Lower bounds from spin-reflection positivity for an acyclic C₁₁H₁₃ radical in the extended Hubbard model

The molecule is C₁₁H₁₃, with the SMILES [CH2]C(=C)C(C=C)=CC(=C)C=C. Its 11 carbons, numbered in that order, have one π orbital each, and the 10 bonds are 1–2–3, 4–5–6, 7–8–9, 10–11, 2–4, 4–7 and 8–10. The Hamiltonian is H = −t Σ hᵢⱼ + U Σ nᵢ↑nᵢ↓ + V Σ (nᵢ − 1)(nⱼ − 1), where hᵢⱼ = Σσ (c†ᵢσ cⱼσ + h.c.) hops along a bond. Here t = 1, U = 4 and V = 1.5 on the bonds, so energies are in units of t.

E(M) is the lowest energy of this finite lattice model with 11 π electrons and Sᶻ = M, that is, with total spin at least M. We certify these energies and the spin gap.

Bounds are rounded outwards (lower ones down, upper ones up), unless marked ≈. Differences and percentages come from the printed numbers, and errors marked < are rounded up.

Atoms 1, 3, 4, 6, 8 and 11 form one sublattice, against five in the other, and we start from half the difference, M = 1/2. Exchange particles and holes for the down spins, with a sign on one sublattice. A state becomes a 462×462 matrix W, indexed by the occupations a of six up electrons and b of six down holes. H acts as L(W) = TW + WT + D∘W, where T is the spinless hopping, ∘ multiplies entries, and D(a, b) = ½Σᵢⱼ Vᵢⱼ(aᵢ − bᵢ)(aⱼ − bⱼ) with Vᵢᵢ = 4. Moving one electron from atom 1 to 2 costs D = 4 − 1.5 = 2.5. The matrix V has no eigenvalue below 0.74, so the cross term −a·Vb is minus a Gram matrix.

Replacing a Hermitian W by |W| can't raise that term and changes no other, so some lowest state has W₀ ⪰ 0 (Lieb). If W ≻ 0 and L(W) ⪰ eW, then E(1/2) tr(W₀W) = tr(W₀L(W)) ≥ e tr(W₀W). This matrix form of Barta's bound needs only 462×462 factorizations for 213,444 amplitudes. The Hückel levels are ±2.169, ±1.748, ±1.200, ±0.806, ±0.386 and 0. W = 1 has L(W) = 2T, so the lowest six give e ≈ 2×(−6.309) = −12.618. The best determinant found gives −6.36859 and a converged Lanczos vector −7.37819. Errors below are measured from the latter, as shares of the correlation energy between the two, 1.00960.

The matrix exp(−βT) is a projected spin-density-wave state, and multiplying its entries by exp(−gD), a Jastrow factor, keeps it positive. With tr W² = 1 and δ = 10⁻⁷ added to the diagonal, the largest e and the Rayleigh quotient bracket E(1/2) (a dash is below −100):

β | g = 0 | g = 0.05 | g = 0.1 | g = 0.2 | g = 0.3
0.3 | [−9.4, −4.8] | [−9.7, −4.4] | [−9.9, −4.1] | [−10.4, −3.3] | [−10.8, −2.7]
0.5 | [−9.5, −6.1] | [−8.7, −5.9] | [−8.9, −5.6] | [−9.5, −4.9] | [−10.0, −4.1]
0.7 | [−24, −6.54] | [−10.4, −6.55] | [−8.23, −6.42] | [−8.9, −5.8] | [−9.5, −5.1]
1.5 | [–, −6.1] | [−47, −6.67] | [−20, −6.98] | [−8.5, −7.09] | [−9.0, −6.69]
3 | [–, −5.5] | [−66, −6.3] | [−31, −6.80] | [−13.1, −7.20] | [−10.4, −7.03]
10 | [–, −5.3] | [−86, −6.1] | [−56, −6.68] | [−42, −7.15] | [−33, −7.04]

The best lower bound here, at β = 0.7 and g = 0.1, errs by 84%, and the best upper bound, at β = 3 and g = 0.2, by 18%. The latter state's own lower bound is worse than that of W = 1. Lanczos vectors grown from W = 1 needn't be positive, so δ is tuned for their lower bounds.

steps | least eigenvalue of W | δ | E(1/2) ≥ | error | E(1/2) ≤ | error
4 | −0.03 | 0.1 | −9.49 | 209% | −6.111 | 126%
8 | −0.01 | 0.1 | −8.57 | 118% | −7.135 | 24%
12 | −0.01 | 0.1 | −10.03 | 263% | −7.320 | 5.8%
16 | −0.003 | 0.03 | −10.10 | 270% | −7.366 | 1.2%
24 | −8×10⁻⁴ | 0.01 | −10.27 | 286% | −7.37797 | 0.022%
32 | −5×10⁻⁵ | 3×10⁻⁴ | −7.76 | 38% | −7.37819 | <0.0010%

After 101 Lanczos steps, W's eigenvalues begin 0.816, 0.282, 0.227, 0.214 and 0.199, and one of the 462 is below 10⁻⁷. With δ = 10⁻⁹ it proves −7.37821 ≤ E(1/2) ≤ −7.37819, in 3.4 s. Other sectors go the same way.

M | size of W | free electrons | E(M) ≥ | E(M) ≤ | E(M) − E(M − 1)
1/2 | 462 | −12.618 | −7.3783 | −7.3781 | –
3/2 | 330 | −11.846 | −6.9021 | −6.9020 | [0.4760, 0.4763]
5/2 | 165 | −10.234 | −5.9600 | −5.9599 | [0.9420, 0.9422]
7/2 | 55 | −7.834 | −4.5482 | −4.5481 | [1.4117, 1.4119]
9/2 | 11 | −4.338 | −2.4367 | −2.4366 | [2.1114, 2.1116]
11/2 | 1 | 0.000 | 0.0000 | 0.0000 | [2.4366, 2.4367]

So the ground state is a doublet, and the lowest state of higher spin is 0.4760 to 0.4763 above it, against 0.772 for free electrons.